Quantum bond vibrations in a C₁₈H₁₄²⁻ skeleton with two seven-membered rings and one eight-membered ring

In a Su–Schrieffer–Heeger model without Coulomb terms, 20 π electrons in all, each of spin ½, move on 18 carbon atoms, bonded along 1–2–3–4–5–6–7–8–9–10–11–12–1, 3–9, 7–18–17–16–15–14–13–8. The one-electron matrix h has −t on each of the 20 bonds, and each t is the coordinate of its own untruncated oscillator, with the potential (t − 1)²/κ and the quantum ω. In units of an unstrained bond's hopping, κ = 0.8 and ω = 0.1. Enclose the ground energy E, counted from the free oscillators' zero-point energy.

Bounds are rounded outwards (lower ones down, upper ones up), and both terms of a bond's energy are rounded so as to lower it. The tables' gaps come from the printed numbers.

At t = 1, det(x + h) = x¹⁸ − 20x¹⁶ + 164x¹⁴ − 715x¹² − 4x¹¹ + 1792x¹⁰ + 40x⁹ − 2594x⁸ − 144x⁷ + 2046x⁶ + 222x⁵ − 744x⁴ − 128x³ + 72x² + 8x − 1. The occupied Hückel levels are −2.397, −1.993, −1.707, −1.560, −1.487, −1.208, −1.115, −0.308, −0.080, 0.188, which before rounding give −23.335. A Lewis structure that doubles 1–12, 2–3, 4–5, 6–7, 8–9, 10–11, 13–14, 15–16, at t = 1.8, gives E ≤ −8·2.8 = −22.4.

At any geometry the electrons' energy is at least −tr|X| + 2μ, with X = h − μ, and tr|X| ≤ tr(A + XA⁻¹X)/2 for every matrix A > 0. That is quadratic in the t's, so H lies above a set of softened harmonic oscillators. For μ = 0 and a diagonal A, each atom adds −A/2. A bond gains −ct², with c the mean of 1/A on its two atoms, and its ground energy is −c/(1 − κc) + (ω/2)(√(1 − κc) − 1).
A = 2.3, as in McClelland's bound, gives E ≥ −18·1.15 − 20(0.6667 + 0.0097) = −34.228. Better, take A = 2.2 on the 14 atoms with two bonds and 2.6 on the four atoms with three bonds:
eleven bonds of type 2–2: c = 5/11, 1 − κc = 7/11, energy −0.7143 − 0.0102
six bonds of type 2–3: c = 60/143, 1 − κc = 95/143, energy −0.6316 − 0.0093
three bonds of type 3–3: c = 5/13, 1 − κc = 9/13, energy −0.5556 − 0.0084
So E ≥ −(14·2.2 + 4·2.6)/2 − 11·0.7245 − 6·0.6409 − 3·0.564 = −34.1069.

From above, relaxing the bonds to t = 1 + κp, with p the bond order, moves the levels to −3.43, −2.93, −2.55, −2.32, −2.20, −1.78, −1.67, −0.50, −0.08, 0.17, at an elastic cost of 5.644. From the unrounded levels, that determinant gives E ≤ −28.923, and mixing in states with one phonon and one electron–hole pair gives E ≤ −29.010 (40 ms). The unrounded levels' HOMO–LUMO gap goes from 0.314 to 0.654. The tables give upper minus lower bound relative to the upper bound's gain over Hückel, here 5.675. The choice A = |X|, with μ at the Fermi level, makes the inequality exact at one geometry. At the relaxed one its diagonal is 1.96, 1.88, 2.20, 1.89, 1.95, 1.92, 2.18, 2.16, 2.18, 1.85, 1.96, 1.89, 1.90, 1.95, 1.91, 1.94, 1.93, 1.90. The first two rows are worked above, and the last bound is a separate certificate with a full matrix A.
A | E ≥ | gap
a number | −34.228 | 92%
by number of bonds | −34.1069 | 90%
|X| with every t ≈ 1.47 | no bound: the oscillators are unstable | undefined
|X| at the relaxed geometry | no bound: the oscillators are unstable | undefined
optimized (60 ms) | −29.390 | 6.7%

The optimized A leaves frequencies of 0.23 to 0.82 times ω. Against the determinant it loses 0.467, 10% of that in the potential's minimum and 90% in zero-point energy, while the phonon admixture gains 0.087. Uncertified:
bonds | Hückel p | relaxed t | mean t in the lower bound
1–2 | 0.72 | 1.64 | 1.56
1–12 | 0.56 | 1.38 | 1.43
2–3 | 0.48 | 1.33 | 1.38
3–4 | 0.64 | 1.58 | 1.52
3–9 | 0.44 | 1.30 | 1.30
4–5 | 0.56 | 1.39 | 1.44
5–6 | 0.71 | 1.61 | 1.56
6–7 | 0.51 | 1.38 | 1.41
7–8 | 0.43 | 1.33 | 1.32
7–18 | 0.59 | 1.48 | 1.46
8–9 | 0.54 | 1.43 | 1.42
8–13 | 0.53 | 1.43 | 1.44
9–10 | 0.57 | 1.50 | 1.47
10–11 | 0.63 | 1.45 | 1.48
11–12 | 0.66 | 1.59 | 1.52
13–14 | 0.66 | 1.54 | 1.52
14–15 | 0.59 | 1.45 | 1.47
15–16 | 0.63 | 1.52 | 1.50
16–17 | 0.61 | 1.48 | 1.48
17–18 | 0.62 | 1.50 | 1.50

one change | range of relaxed t | E ≥, relaxed A | E ≥, optimized A | E ≤ | gap
ω = 0.03 | as above | unstable | −29.082 | −28.951 | 2.3%
ω = 0.3 | as above | unstable | −30.149 | −29.150 | 17%
ω = 0.5 | as above | unstable | −30.813 | −29.263 | 26%
ω = 1 | as above | unstable | −32.275 | −29.481 | 45%
κ = 0.1 | 1.04 to 1.07 | −24.103 | −24.102 | −24.044 | 8.2%
κ = 0.2 | 1.08 to 1.15 | −24.868 | −24.862 | −24.753 | 7.7%
κ = 0.3 | 1.12 to 1.22 | −25.631 | −25.620 | −25.462 | 7.4%
κ = 1.2 | 1.41 to 2.01 | unstable | −32.446 | −31.872 | 6.7%
κ = 1.5 | 1.47 to 2.32 | unstable | −34.796 | −34.042 | 7.0%